Four spins coupled to three boson modes

X and Z are Pauli matrices, a string is a product of them, and a₁, a₂ and a₃ annihilate bosons. Enclose the lowest eigenvalue E₀ of
  (a) H = Z₃Z₄ − 4X₁ − 3X₂ − 2X₃ − 3X₄ + 2a₁†a₁ + (a₁ + a₁†)(Z₁ + 2Z₂ + 2Z₃ + 2Z₄) + a₂†a₂ + (a₂ + a₂†)(2Z₁ + Z₂ + Z₄) + a₃†a₃ + (a₃ + a₃†)(2Z₂ + 2Z₃ + Z₄)
  (b) H = Z₃Z₄ − 4X₁ − 3X₂ − 3X₃ − X₄ + a₁†a₁ + (a₁ + a₁†)(2Z₁ + Z₂ + 2Z₃ + Z₄) + 2a₂†a₂ + (a₂ + a₂†)(2Z₁ + Z₂ + Z₄) + a₃†a₃ + (a₃ + a₃†)(2Z₂ − Z₃ + Z₄)
  (c) H = −Z₃Z₄ − 3X₁ − 3X₂ − 3X₃ − X₄ + a₁†a₁ + (a₁ + a₁†)(2Z₁ + 2Z₂ + 2Z₃ + 2Z₄) + a₂†a₂ + (a₂ + a₂†)(−Z₁ + Z₂ − Z₄) + 4a₃†a₃ + (a₃ + a₃†)(−Z₂ + Z₃ − Z₄)

Bounds are rounded outwards (lower ones down, upper ones up). Percentages come from the rounded numbers as printed.

(a) A mode of frequency ω that couples to a spin operator Q has ωa†a + (a + a†)Q = ω(a + Q/ω)†(a + Q/ω) − Q²/ω. The first term is nonnegative, and is dropped. Here Q²/ω is
  (Z₁ + 2Z₂ + 2Z₃ + 2Z₄)²/2 = 13/2 + 2Z₁Z₂ + 2Z₁Z₃ + 2Z₁Z₄ + 4Z₂Z₃ + 4Z₂Z₄ + 4Z₃Z₄, for a₁
  (2Z₁ + Z₂ + Z₄)²/1 = 6 + 4Z₁Z₂ + 4Z₁Z₄ + 2Z₂Z₄, for a₂
  (2Z₂ + 2Z₃ + Z₄)²/1 = 9 + 8Z₂Z₃ + 4Z₂Z₄ + 4Z₃Z₄, for a₃
so H ≥ −43/2 + K, with K = −7Z₃Z₄ − 4X₁ − 3X₂ − 2X₃ − 3X₄ − 6Z₁Z₂ − 2Z₁Z₃ − 6Z₁Z₄ − 12Z₂Z₃ − 10Z₂Z₄. On any set of mutually anticommuting strings P, Σ⟨P⟩² ≤ 1, because the operator Σ⟨P⟩P has the mean Σ⟨P⟩² and squares to that same number. These inequalities can be added with weights. The weighted sets
  3 × {X₁, Z₁Z₂}
  1 × {X₁, Z₁Z₃}
  5 × {X₂, Z₂Z₃}
  1 × {X₃, Z₂Z₃}
  3 × {X₁, Z₁Z₄}
  5 × {X₄, Z₂Z₄}
  3 × {Z₃Z₄, X₃}
add up to 3⟨Z₃Z₄⟩² + 7⟨X₁⟩² + 5⟨X₂⟩² + 4⟨X₃⟩² + 5⟨X₄⟩² + 3⟨Z₁Z₂⟩² + ⟨Z₁Z₃⟩² + 3⟨Z₁Z₄⟩² + 6⟨Z₂Z₃⟩² + 5⟨Z₂Z₄⟩² ≤ 21. By Cauchy–Schwarz, with each squared coupling divided by its coefficient in that sum,
  ⟨K⟩² ≤ 21·(49/3 + 16/7 + 9/5 + 4/4 + 9/5 + 36/3 + 4 + 36/3 + 144/6 + 100/5) = 9998/5,
so E₀ ≥ −66.2169.

For an upper bound, give the spins (⟨Z⟩, ⟨X⟩) = (−0.96, 0.28), (−1, 0), (−1, 0), (−1, 0), so that ⟨Q⟩ is −6.96 for a₁, −3.92 for a₂ and −5 for a₃. A coherent state with a = −⟨Q⟩/ω adds −⟨Q⟩²/ω, and ⟨H⟩ = (−1)·(−1) − 4·0.28 − 0.5·48.4416 − 15.3664 − 25 = −64.7072.

Hence −66.2169 ≤ E₀ ≤ −64.7072, a gap of 2.3% of the trial energy's depth below the mean over all spin states with no bosons (at 0).

(b) Here Q²/ω is
  (2Z₁ + Z₂ + 2Z₃ + Z₄)²/1 = 10 + 4Z₁Z₂ + 8Z₁Z₃ + 4Z₁Z₄ + 4Z₂Z₃ + 2Z₂Z₄ + 4Z₃Z₄, for a₁
  (2Z₁ + Z₂ + Z₄)²/2 = 3 + 2Z₁Z₂ + 2Z₁Z₄ + Z₂Z₄, for a₂
  (2Z₂ − Z₃ + Z₄)²/1 = 6 − 4Z₂Z₃ + 4Z₂Z₄ − 2Z₃Z₄, for a₃
so H ≥ −19 + K, with K = −Z₃Z₄ − 4X₁ − 3X₂ − 3X₃ − X₄ − 6Z₁Z₂ − 8Z₁Z₃ − 6Z₁Z₄ − 7Z₂Z₄. The weighted sets
  5 × {X₁, Z₁Z₂}
  1 × {X₂, Z₁Z₂}
  1 × {X₁, Z₁Z₃}
  7 × {X₃, Z₁Z₃}
  3 × {X₁, Z₁Z₄}
  3 × {X₄, Z₁Z₄}
  7 × {X₂, Z₂Z₄}
  1 × {Z₃Z₄, X₃}
add up to ⟨Z₃Z₄⟩² + 9⟨X₁⟩² + 8⟨X₂⟩² + 8⟨X₃⟩² + 3⟨X₄⟩² + 6⟨Z₁Z₂⟩² + 8⟨Z₁Z₃⟩² + 6⟨Z₁Z₄⟩² + 7⟨Z₂Z₄⟩² ≤ 28. By Cauchy–Schwarz,
  ⟨K⟩² ≤ 28·(1 + 16/9 + 9/8 + 9/8 + 1/3 + 36/6 + 64/8 + 36/6 + 49/7) = 8155/9,
so E₀ ≥ −49.1017.

For an upper bound, give the spins (⟨Z⟩, ⟨X⟩) = (−1, 0), (−1, 0), (−0.96, 0.28), (−1, 0), so that ⟨Q⟩ is −5.92 for a₁, −4 for a₂ and −2.04 for a₃. Then ⟨H⟩ = (−0.96)·(−1) − 3·0.28 − 35.0464 − 0.5·16 − 4.1616 = −47.088.

Hence −49.1017 ≤ E₀ ≤ −47.088, a gap of 4.3% of the trial energy's depth below the mean over all spin states with no bosons (at 0).

(c) Here Q²/ω is
  (2Z₁ + 2Z₂ + 2Z₃ + 2Z₄)²/1 = 16 + 8Z₁Z₂ + 8Z₁Z₃ + 8Z₁Z₄ + 8Z₂Z₃ + 8Z₂Z₄ + 8Z₃Z₄, for a₁
  (−Z₁ + Z₂ − Z₄)²/1 = 3 − 2Z₁Z₂ + 2Z₁Z₄ − 2Z₂Z₄, for a₂
  (−Z₂ + Z₃ − Z₄)²/4 = 3/4 − (1/2)Z₂Z₃ + (1/2)Z₂Z₄ − (1/2)Z₃Z₄, for a₃
so H ≥ −79/4 + K, with K = −(17/2)Z₃Z₄ − 3X₁ − 3X₂ − 3X₃ − X₄ − 6Z₁Z₂ − 8Z₁Z₃ − 10Z₁Z₄ − (15/2)Z₂Z₃ − (13/2)Z₂Z₄. The weighted sets
  3 × {X₁, Z₁Z₂}
  1 × {X₁, Z₁Z₃}
  3 × {X₃, Z₁Z₃}
  4 × {X₂, Z₂Z₃}
  3 × {X₁, Z₁Z₄}
  2 × {X₄, Z₁Z₄}
  3 × {X₂, Z₂Z₄}
  4 × {Z₃Z₄, X₃}
add up to 4⟨Z₃Z₄⟩² + 7⟨X₁⟩² + 7⟨X₂⟩² + 7⟨X₃⟩² + 2⟨X₄⟩² + 3⟨Z₁Z₂⟩² + 4⟨Z₁Z₃⟩² + 5⟨Z₁Z₄⟩² + 4⟨Z₂Z₃⟩² + 3⟨Z₂Z₄⟩² ≤ 23. By Cauchy–Schwarz,
  ⟨K⟩² ≤ 23·((289/4)/4 + 9/7 + 9/7 + 9/7 + 1/2 + 36/3 + 64/4 + 100/5 + (225/4)/4 + (169/4)/3) = 380857/168,
so E₀ ≥ −67.3631.

For an upper bound, give the spins (⟨Z⟩, ⟨X⟩) = (−1, 0), (−1, 0), (−1, 0), (−1, 0), so that ⟨Q⟩ is −8 for a₁, 1 for a₂ and 1 for a₃. Then ⟨H⟩ = −(−1)·(−1) − 64 − 1 − 0.25 = −66.25.

Hence −67.3631 ≤ E₀ ≤ −66.25, a gap of 1.7% of the trial energy's depth below the mean over all spin states with no bosons (at 0).